An organic radical with 7 nuclei, in a field

An electron spin 1/2 has H = 200 Sᶻ + Σ A S·I (model values, MHz) with 2 × ¹H (I = 1/2, A = 50), 1 × ¹H (I = 1/2, A = 40) and 4 × ¹³C (I = 1/2, A = −24). Bound the lowest energy E at M = Sᶻ + Σ Iᶻ = −2, 0 and 2.

Bounds are rounded outwards (lower ones down, upper ones up), and the pieces' minima and the coefficients in Hψ/ψ are rounded down. Gains and percentages come from the printed bounds.

A star of bonds has no sign problem, so by Perron–Frobenius each group's total spin K is maximal in the lowest state, K = (1, 1/2, 2). Give each a piece A S·K + βSᶻ − μm, with m = Sᶻ + Kᶻ. These sum to H − μM if Σβ = 200 + 2μ, and then E ≥ μM + the sum of their minima. Their lower Breit–Rabi levels are −A/4 − μm − ½√(A²(K+½)² + 2Aβm + β²), or AK/2 ± β/2 − μm in the stretched states m = ±(K+½). With μ = 0, β = (119, 81, 0) gives E ≥ −92.713 − 55.170 − 24.000 = −171.883 at every M.

Barta's bound is E ≥ min Hψ/ψ for any ψ > 0, with the off-diagonal elements made negative. View a group as 2K qubits with n up, and take ψ = Π zⁿ. To the diagonal energy, flip-flops add −Σ|A|z(2K − n)/2 with the electron up, and −Σ|A|n/(2z) with it down.

M = −2. The basis state Sᶻ = −1/2, Kᶻ = (1, −1/2, −2) gives E ≤ −(200 + 50×1 − 40×1/2 + 24×2)/2 = −139. With μ = −22.3 the minima are:
  A = 50, β = 141.3, at m = −1/2: −12.5 − 11.15 − ½√(75² − 7065 + 141.3²) ≥ −91.705
  A = 40, β = 67.6, at m = 0: −10 − ½√(40² + 67.6²) ≥ −49.274
  A = −24, β = −53.5, at m = −5/2 (stretched): −24 + 26.75 − 55.75 ≥ −53.000
So E ≥ −91.705 − 49.274 − 53.000 + 44.6 = −149.379. With z = (3.71, 1.7, 0.274), Hψ/ψ is at least:
  electron up, Σn = 1: −143.652 + 117.75n₁ + 54n₂ − 8.712n₃, least at (0, 0, 1): −152.364
  electron down, Σn = 2: −89 − 31.739n₁ − 31.765n₂ − 31.796n₃, least at (0, 0, 2): −152.592
So E ≥ −152.592 by Barta. Diagonalizing 8 states certifies [−145.8127, −145.8126], with ⟨Kᶻ⟩ ≈ (0.70, −0.25, −1.99).

M = 0. The basis state Sᶻ = −1/2, Kᶻ = (1, 1/2, −1) gives E ≤ −(200 + 50×1 + 40×1/2 + 24×1)/2 = −147. With μ = 7 the minima are:
  A = 50, β = 91, at m = 1/2: −12.5 − 3.5 − ½√(75² + 4550 + 91²) ≥ −83.927
  A = 40, β = 66, at m = 0: −10 − ½√(40² + 66²) ≥ −48.588
  A = −24, β = 57, at m = −3/2: 6 + 10.5 − ½√(60² + 4104 + 57²) ≥ −35.829
So E ≥ −83.927 − 48.588 − 35.829 = −168.344. With z = (2.8, 2.8, 2.8), Hψ/ψ is at least:
  electron up, Σn = 3: −241.4 + 95n₁ + 76n₂ + 21.6n₃, least at (0, 0, 3): −176.6
  electron down, Σn = 4: −89 − 33.929n₁ − 27.143n₂ + 7.714n₃, least at (2, 1, 1): −176.287
So E ≥ −176.6 by Barta. Diagonalizing 12 states certifies [−155.3400, −155.3399], with ⟨Kᶻ⟩ ≈ (0.97, 0.49, −0.99).

M = 2. The basis state Sᶻ = −1/2, Kᶻ = (1, 1/2, 1) gives E ≤ −(200 + 50×1 + 40×1/2 − 24×1)/2 = −123. With μ = 12.8 the minima are:
  A = 50, β = 75, at m = 1/2: −12.5 − 6.4 − ½√(75² + 3750 + 75²) ≥ −80.138
  A = 40, β = 56, at m = 0: −10 − ½√(40² + 56²) ≥ −44.410
  A = −24, β = 94.6, at m = 1/2: 6 − 6.4 − ½√(60² − 2270.4 + 94.6²) ≥ −51.093
So E ≥ −80.138 − 44.410 − 51.093 + 25.6 = −150.041. With z = (4.06, 5.33, 11.5), Hψ/ψ is at least:
  electron up, Σn = 5: −772.6 + 126.5n₁ + 126.6n₂ + 126n₃, least at (1, 0, 4): −142.1
  electron down, Σn = 6: −89 − 31.158n₁ − 23.753n₂ + 10.956n₃, least at (2, 1, 3): −142.201
So E ≥ −142.201 by Barta. Diagonalizing 8 states certifies [−133.8251, −133.8250], with ⟨Kᶻ⟩ ≈ (0.96, 0.49, 1.00).

Each bound's distance from the upper end of E's enclosure, relative to that end's gain below the basis state. The last two bounds optimize a log ψ that is quadratic in the n's:
M | gain | pieces | Barta | quadratic, lower | quadratic, upper
−2 | 6.8126 | 52% | 99.5% | −145.8127 (<0.01%) | −145.8126 (<0.01%)
0 | 8.3399 | 156% | 255% | −157.50 (26%) | −155.3338 (0.073%)
2 | 10.825 | 150% | 77% | −133.8251 (<0.01%) | −133.8250 (<0.01%)